Mean-field theory and entanglement in the Ising model in a tilted field on a triangle

Each site has a spin ½ with Pauli matrices X, Y, Z, and a string is a product of these. Is the lowest energy of a product of single-site states also a lower bound on the lowest eigenvalue E₀?
  (a) H = 2Z₁Z₂ + 2Z₁Z₃ + 2Z₂Z₃ − 5X₁ − 5X₂ − 5X₃ − 2Z₁ − 2Z₂ − Z₃
  (b) H = Z₁Z₂ + Z₁Z₃ + Z₂Z₃ − 3X₁ − 3X₂ − 3X₃ − 2Z₁ − 2Z₂ − 2Z₃

Bounds are rounded outwards (lower ones down, upper ones up). Percentages come from the rounded numbers as printed.

(a) Such a product, with Bloch vectors (xᵢ, yᵢ, zᵢ), has the energy E = 2z₁z₂ + 2z₁z₃ + 2z₂z₃ − 5x₁ − 5x₂ − 5x₃ − 2z₁ − 2z₂ − z₃. Each vector has length at most 1, so with one Lagrange multiplier for each site,
  L = 6(x₁² + z₁²) + 6(x₂² + z₂²) + 6(x₃² + z₃²) ≤ 18,
and completing the squares gives
  2E + L + 27/2 = (1/6)(6x₁ − 5)² + (1/6)(6x₂ − 5)² + (1/6)(6x₃ − 5)² + (2/3)(3z₁ + z₂ + z₃ − 1)² + (1/3)(4z₂ + z₃ − 1)² + 5z₃².
So every product of single-site states, and every mixture of them, has E ≥ −(18 + 27/2)/2 = −63/4 = −15.75.

Now allow entanglement, and take the state (unnormalized, with Z = 1 on ↑):
  4|↑↑↑⟩ + 5|↑↑↓⟩ + 4|↑↓↑⟩ + 4|↑↓↓⟩ + 4|↓↑↑⟩ + 4|↓↑↓⟩ + 3|↓↓↑⟩ + 2|↓↓↓⟩ on sites 1, 2 and 3, with ⟨X₁⟩ = ⟨X₂⟩ = 56/59, ⟨Z₁⟩ = ⟨Z₂⟩ = 14/59, ⟨X₃⟩ = 58/59, ⟨Z₃⟩ = −2/59, ⟨Z₁Z₂⟩ = −5/59, ⟨Z₁Z₃⟩ = ⟨Z₂Z₃⟩ = −7/59
This gives ⟨H⟩ = 2·(−5/59) + 2·(−7/59) + 2·(−7/59) − 5·(56/59) − 5·(56/59) − 5·(58/59) − 2·(14/59) − 2·(14/59) + 2/59 = −942/59 ≤ −15.9661. That is 1.4% deeper than the bound on products. So mean-field theory gives no lower bound, and every ground state is entangled.

On any set of mutually anticommuting strings P, Σ⟨P⟩² ≤ 1, because the operator Σ⟨P⟩P has the mean Σ⟨P⟩² and squares to that same number. These inequalities can be added with weights. The weighted sets
  6 × {X₁, Z₁}
  6 × {X₂, Z₂}
  5 × {Z₁Z₂, X₁}
  1 × {Z₁Z₂, X₂}
  3 × {X₃, Z₃}
  6 × {Z₁Z₃, X₃}
  4 × {Z₂Z₃, X₂}
  2 × {Z₂Z₃, X₃}
add up to 6⟨Z₁Z₂⟩² + 6⟨Z₁Z₃⟩² + 6⟨Z₂Z₃⟩² + 11⟨X₁⟩² + 11⟨X₂⟩² + 11⟨X₃⟩² + 6⟨Z₁⟩² + 6⟨Z₂⟩² + 3⟨Z₃⟩² ≤ 33. By Cauchy–Schwarz, with each squared coupling divided by its coefficient in that sum,
  ⟨H⟩² ≤ 33·(4/6 + 4/6 + 4/6 + 25/11 + 25/11 + 25/11 + 4/6 + 4/6 + 1/3) = 346,
so all states have ⟨H⟩ ≥ −√346 ≥ −18.6011.

Hence −18.6011 ≤ E₀ ≤ −15.9661, a gap of 17% of the trial energy's depth below the spectrum's mean (at 0). Numerically (uncertified) E₀ ≈ −16.0023, so the lower bound has 99% of the slack.

(b) Here E = z₁z₂ + z₁z₃ + z₂z₃ − 3x₁ − 3x₂ − 3x₃ − 2z₁ − 2z₂ − 2z₃. With
  L = (10/3)(x₁² + z₁²) + (10/3)(x₂² + z₂²) + (10/3)(x₃² + z₃²) ≤ 10,
we have
  2E + L + 207/20 = (1/30)(10x₁ − 9)² + (1/30)(10x₂ − 9)² + (1/30)(10x₃ − 9)² + (1/30)(10z₁ + 3z₂ + 3z₃ − 6)² + (7/390)(13z₂ + 3z₃ − 6)² + (7/156)(8z₃ − 3)².
So every product of single-site states has E ≥ −(10 + 207/20)/2 = −10.175.

Now allow entanglement, and take the state:
  4|↑↑↑⟩ + 3|↑↑↓⟩ + 3|↑↓↑⟩ + 2|↑↓↓⟩ + 3|↓↑↑⟩ + 2|↓↑↓⟩ + 2|↓↓↑⟩ + |↓↓↓⟩ on sites 1, 2 and 3, with ⟨X₁⟩ = ⟨X₂⟩ = ⟨X₃⟩ = 13/14, ⟨Z₁⟩ = ⟨Z₂⟩ = ⟨Z₃⟩ = 5/14, ⟨Z₁Z₂⟩ = ⟨Z₁Z₃⟩ = ⟨Z₂Z₃⟩ = 1/14
This gives ⟨H⟩ = 1/14 + 1/14 + 1/14 − 3·(13/14) − 3·(13/14) − 3·(13/14) − 2·(5/14) − 2·(5/14) − 2·(5/14) = −72/7 ≤ −10.2857. That is 1.1% deeper than the bound on products, so the ground state is entangled.

The weighted sets
  2 × {X₁, Z₁}
  2 × {X₂, Z₂}
  1 × {Z₁Z₂, X₁}
  2 × {X₃, Z₃}
  1 × {Z₁Z₃, X₃}
  1 × {Z₂Z₃, X₂}
add up to ⟨Z₁Z₂⟩² + ⟨Z₁Z₃⟩² + ⟨Z₂Z₃⟩² + 3⟨X₁⟩² + 3⟨X₂⟩² + 3⟨X₃⟩² + 2⟨Z₁⟩² + 2⟨Z₂⟩² + 2⟨Z₃⟩² ≤ 9. By Cauchy–Schwarz,
  ⟨H⟩² ≤ 9·(1 + 1 + 1 + 9/3 + 9/3 + 9/3 + 4/2 + 4/2 + 4/2) = 162,
so all states have ⟨H⟩ ≥ −9√2 ≥ −12.7280.

Hence −12.7280 ≤ E₀ ≤ −10.2857, a gap of 24% of the trial energy's depth below the spectrum's mean (at 0). Numerically E₀ ≈ −10.3182, so the lower bound has 99% of the slack.